Critical couplings of the finite-range well (1 − r⁴)²/r in four dimensions, from Birman–Schwinger traces

In the continuum in four dimensions, H = −∇² − g v(r) (ħ = 1, mass ½), with v(r) = (1 − r⁴)²/r for r < 1 and v = 0 beyond. Bound states with ℓ = 0 appear at couplings g₁ < g₂ < …. Bound the first two from the sums Tₙ = Σⱼ gⱼ⁻ⁿ, then repeat for ℓ = 1 and for ℓ = 2.

Bounds are rounded outwards (lower ones down, upper ones up). Percentages come from the printed numbers.

At zero energy the radial function is f, with f″ + 3f′/r = −g v f and f(0) = 1. It joins 1/r² at r = 1 when the Jost function D(g) = f(1) + f′(1)/2 vanishes. In f = Σ(−g)ⁿfₙ, with f₀ = 1, the step from v fₙ to fₙ₊₁ turns r^p into r^(p+2)/((p + 2)(p + 4)). With D = Σ(−g)ⁿdₙ, so that dₙ₊₁ = ∫₀¹ r v fₙ dr/2:

v f₀ = 1/r − 2r³ + r⁷
f₁ = r/3 − 2r⁵/35 + r⁹/99
d₁ = 1/2 − 1/5 + 1/18 = 16/45 ≈ 0.3555556
v f₁ = 1/3 − 76r⁴/105 + 1586r⁸/3465 − 268r¹²/3465 + r¹⁶/99
f₂ = r²/24 − 19r⁶/1260 + 793r¹⁰/207900 − 67r¹⁴/194040 + r¹⁸/35640
d₂ = 1/12 − 19/315 + 793/34650 − 67/24255 + 1/3564 = 47392/1091475 ≈ 0.04342014
d₃ ≈ 0.002695774, d₄ ≈ 0.0001014974, d₅ ≈ 2.566561×10⁻⁶, d₆ ≈ 4.661060×10⁻⁸

Decimals are shown rounded, and later steps use unrounded values. D is the determinant Π(1 − g/gⱼ) of a positive kernel, so T₁ = d₁, T₂ = d₁T₁ − 2d₂, and so on by Newton's identities:

T₂ = 256/2025 − 94784/1091475 = 64/1617 ≈ 0.03957947
T₃ = 1024/72765 − 758272/49116375 + 1909435954/236102414625 = 261238/38864595 ≈ 0.006721748
T₄ ≈ 0.002389955 − 0.001718546 + 0.000958497 − 0.000405990 ≈ 0.001223916
T₅ ≈ 0.0002267530, T₆ ≈ 0.00004221668

Positivity means Tₙ^(−1/n) < g₁ < Tₙ₋₁/Tₙ. By Bonferroni's inequalities, the first zero of D cut off at order n is a lower bound for odd n and an upper one for even n. A validated node count gives 5.359863 < g₁ < 5.359864, and brackets give each printed bound's relative error, from the middle of that interval.

n | Tₙ^(−1/n) | Tₙ₋₁/Tₙ | zero at order n
1 | 2.81 (48%) | none | 2.81 (48%)
2 | 5.02 (6.3%) | 8.99 (68%) | none
3 | 5.298 (1.2%) | 5.89 (9.9%) | 4.76 (11%)
4 | 5.346 (0.26%) | 5.50 (2.6%) | 5.55 (3.5%)
5 | 5.3566 (0.061%) | 5.398 (0.71%) | 5.345 (0.28%)
6 | 5.35902 (0.016%) | 5.372 (0.23%) | 5.3610 (0.021%)

Four traces also define a 2×2 Ritz problem, (T₁ − gT₂)(T₃ − gT₄) = (T₂ − gT₃)², or g² − 51.87853g + 252.5785 = 0. Its roots G₁ ≈ 5.4389 and G₂ ≈ 46.440 give g₁ ≤ 5.439, 1.8 times closer than T₃/T₄, and g₂ ≤ 46.5. Taking G₂⁻⁴ ≈ 2.15×10⁻⁷ out of T₄ raises that trace's bound from 5.34640 to g₁ ≥ 5.34664, which removes 1.8% of its error. Taking G₁⁻² ≈ 0.033805 out of T₂ gives g₂ ≥ 13.1, which is 24% below the node count's g₂ ≈ 17.175.

For ℓ = 1, the divisor is (p + 2)(p + 6) and D = f(1) + f′(1)/4:
v f₀ = 1/r − 2r³ + r⁷
f₁ = r/5 − 2r⁵/45 + r⁹/117
d₁ = 1/4 − 1/10 + 1/36 = 8/45 ≈ 0.1777778
v f₁ = 1/5 − 4r⁴/9 + 58r⁸/195 − 4r¹²/65 + r¹⁶/117
f₂ = r²/60 − r⁶/135 + 29r¹⁰/13650 − r¹⁴/4095 + r¹⁸/46332
d₂ = 1/40 − 1/54 + 29/3900 − 1/910 + 1/8424 = 2384/184275 ≈ 0.01293719
d₃ ≈ 0.0005310319, d₄ ≈ 0.00001416290
T₂ = 64/2025 − 4768/184275 = 352/61425 ≈ 0.005730566
T₃ = 2816/2764125 − 19072/8292375 + 9071872/5694492375 ≈ 0.0003119188
T₄ ≈ 0.00005545224 − 0.00007413740 + 0.00009440568 − 0.00005665162 ≈ 0.00001906890
Then g² − 133.7442g + 1887.197 = 0, so 15.13 ≤ g₁ ≤ 16.04 and, from T₃, 24.3 ≤ g₂ ≤ 117.8.

For ℓ = 2, the divisor is (p + 2)(p + 8) and D = f(1) + f′(1)/6:
v f₀ = 1/r − 2r³ + r⁷
f₁ = r/7 − 2r⁵/55 + r⁹/135
d₁ = 1/6 − 1/15 + 1/54 = 16/135 ≈ 0.1185185
v f₁ = 1/7 − 124r⁴/385 + 2318r⁸/10395 − 76r¹²/1485 + r¹⁶/135
f₂ = r²/112 − 31r⁶/6930 + 1159r¹⁰/831600 − 19r¹⁴/103950 + r¹⁸/58320
d₂ = 1/84 − 31/3465 + 1159/311850 − 19/31185 + 1/14580 = 8608/1403325 ≈ 0.006134003
d₃ ≈ 0.0001877171, d₄ ≈ 3.868950×10⁻⁶
T₂ = 256/18225 − 17216/1403325 = 832/467775 ≈ 0.001778633
T₃ = 13312/63149625 − 137728/189448875 + 717991613/1274953038975 ≈ 0.00004695939
T₄ ≈ 5.565557×10⁻⁶ − 0.000010910140 + 0.000022247957 − 0.000015475801 ≈ 1.427573×10⁻⁶
Then g² − 256.5408g + 7192.883 = 0, so 28.93 ≤ g₁ ≤ 32.1 and, from T₃, 39.2 ≤ g₂ ≤ 225.

In these two cases node counts give g₁ ≈ 15.312 and 29.665, and g₂ ≈ 33.755 and 54.730, so g₂/g₁ goes from 3.20 to 2.20 and 1.84. Bargmann's 1/T₁ now falls short of g₁ by 63% and 72%, and T₂^(−1/2) by 14% and 20%. These intervals don't order the second ℓ = 0 level and the first ℓ = 2 level, which the node count puts at g ≈ 17.175 and 29.665.